Quenched free energy of a disordered three-state Potts chain in fields

Each site of an infinite chain has one of three colours. A step adds a site, with weight u, v or w for its colour, times x if it repeats the last one. Steps are independently of type A with w = 4, B with w = 2 or C with w = 1, with probabilities 1/2, 1/4 and 1/4, and x = 3, u = 1 and v = 2 throughout. Bound γ = lim ⟨ln Z⟩/N = −βf per step.

Bounds are rounded outwards (lower ones down, upper ones up), as are the least and greatest ratios below. Gaps come from the printed numbers.

The state is the last colour. From the old state (row) to the new (column), the transfer matrices are A = [3 2 4; 1 6 4; 1 2 12], B = [3 2 2; 1 6 2; 1 2 6] and C = [3 2 1; 1 6 1; 1 2 3].

By Jensen, averaging Z itself bounds γ from above: (1/2)A + (1/4)B + (1/4)C = [12 8 11; 4 24 11; 4 8 33]/4 has the characteristic polynomial 4λ³ − 69λ² + 328λ − 440 and top eigenvalue 10.3596, so γ ≤ 2.3380. Multiplying each type's matrix by some c > 0 only adds ⟨ln c⟩ to γ, but can improve this annealed bound (Morita). Annealing shifts the types' frequencies to 0.647, 0.206 and 0.147, and c = (2, 3, 4) counters that. It gives [33 22 26; 11 66 26; 11 22 78]/4, with eigenvalue 26.0117, and subtracting (1/2) ln 2 + (1/4) ln 3 + (1/4) ln 4 leaves γ ≤ 2.2908. Such weights on runs of 2 and 3 steps give 2.29018 and 2.290079. From below, ln Z is convex in the entries' logarithms, so each entry may be replaced by its geometric mean: [3 2 2.3784; 1 6 2.3784; 1 2 7.1352] has eigenvalue 9.4916, and γ ≥ 2.2504.

End the product of matrices with the column e = (2, 3, 4), which doesn't change γ. A step M after the k steps W multiplies Z by a weighted mean of the ratios of WMe's components to We's, whatever came earlier. So the mean logarithms of the least and greatest ratio bound γ.
k = 0: Ae = (28, 36, 56): 12 to 14; Be = (20, 28, 32): 8 to 10; Ce = (16, 24, 20): 5 to 8. So (1/2) ln 12 + (1/4) ln 8 + (1/4) ln 5 ≤ γ ≤ (1/2) ln 14 + (1/4) ln 10 + (1/4) ln 8, or 2.164 ≤ γ ≤ 2.416.
k = 1: AAe = (380, 468, 772): 13 to 193/14; ABe = (244, 316, 460): 115/14 to 79/9; ACe = (176, 240, 304): 38/7 to 20/3; BAe = (268, 356, 436): 89/7 to 109/8; BBe = (180, 252, 268): 67/8 to 9; BCe = (136, 200, 184): 23/4 to 50/7; CAe = (212, 300, 268): 25/2 to 67/5; CBe = (148, 220, 172): 43/5 to 37/4; CCe = (116, 180, 124): 31/5 to 15/2. So 2.240 ≤ γ ≤ 2.341.
k = 2: AAAe = (5164, 6276, 10580): 523/39 to 13.705; AABe = (3204, 3980, 6396): 8.284 to 995/117; AACe = (2224, 2832, 4304): 5.575 to 236/39; ABAe = (3260, 4148, 6212): 1037/79 to 13.505; ABBe = (2116, 2764, 3900): 195/23 to 691/79; ABCe = (1544, 2072, 2744): 686/115 to 518/79; ACAe = (2308, 3084, 4028): 257/20 to 53/4; ACBe = (1572, 2156, 2652): 663/76 to 539/60; ACCe = (1204, 1692, 1964): 491/76 to 141/20; BAAe = (3620, 4732, 5948): 1183/89 to 13.643; BABe = (2284, 3060, 3636): 909/109 to 765/89; BACe = (1616, 2224, 2480): 620/109 to 556/89; BBAe = (2388, 3276, 3596): 13 to 899/67; BBBe = (1580, 2228, 2292): 573/67 to 557/63; BBCe = (1176, 1704, 1640): 410/67 to 142/21; BCAe = (1772, 2548, 2420): 637/50 to 605/46; BCBe = (1228, 1812, 1620): 405/46 to 453/50; BCCe = (956, 1444, 1220): 305/46 to 361/50; CAAe = (2848, 3960, 3632): 66/5 to 908/67; CABe = (1824, 2600, 2256): 564/67 to 26/3; CACe = (1312, 1920, 1568): 392/67 to 32/5; CBAe = (1952, 2840, 2288): 142/11 to 572/43; CBBe = (1312, 1960, 1488): 372/43 to 98/11; CBCe = (992, 1520, 1088): 272/43 to 76/11; CCAe = (1504, 2280, 1616): 38/3 to 404/31; CCBe = (1056, 1640, 1104): 276/31 to 82/9; CCCe = (832, 1320, 848): 212/31 to 22/3. The unrounded ratios give 2.269 ≤ γ ≤ 2.313.

Gaps are relative to the plain annealed bound's excess over the last row's midpoint, 0.0479.
k | sequences | γ ≥ | γ ≤ | gap | time
2 | 27 | 2.269 | 2.313 | 92% | <0.01 s
3 | 81 | 2.281 | 2.300 | 40% | <0.01 s
4 | 243 | 2.2864 | 2.2942 | 16% | <0.01 s
5 | 729 | 2.2885 | 2.2919 | 7.1% | <0.01 s
6 | 2,187 | 2.2894 | 2.2909 | 3.1% | 0.01 s
7 | 6,561 | 2.28978 | 2.29038 | 1.3% | 0.04 s
8 | 19,683 | 2.28994 | 2.29020 | 0.54% | 0.1 s
10 | 177,147 | 2.290037 | 2.290084 | 0.098% | 0.7 s

The periodic chain ABCA = [712 2020 3152; 920 2860 4080; 1208 3420 5808] grows at 2.2771 per step, below γ. Long pure stretches, with eigenvalues 8 + 4√2, (11 + √41)/2 and 5 + √5, give 2.3428, above γ.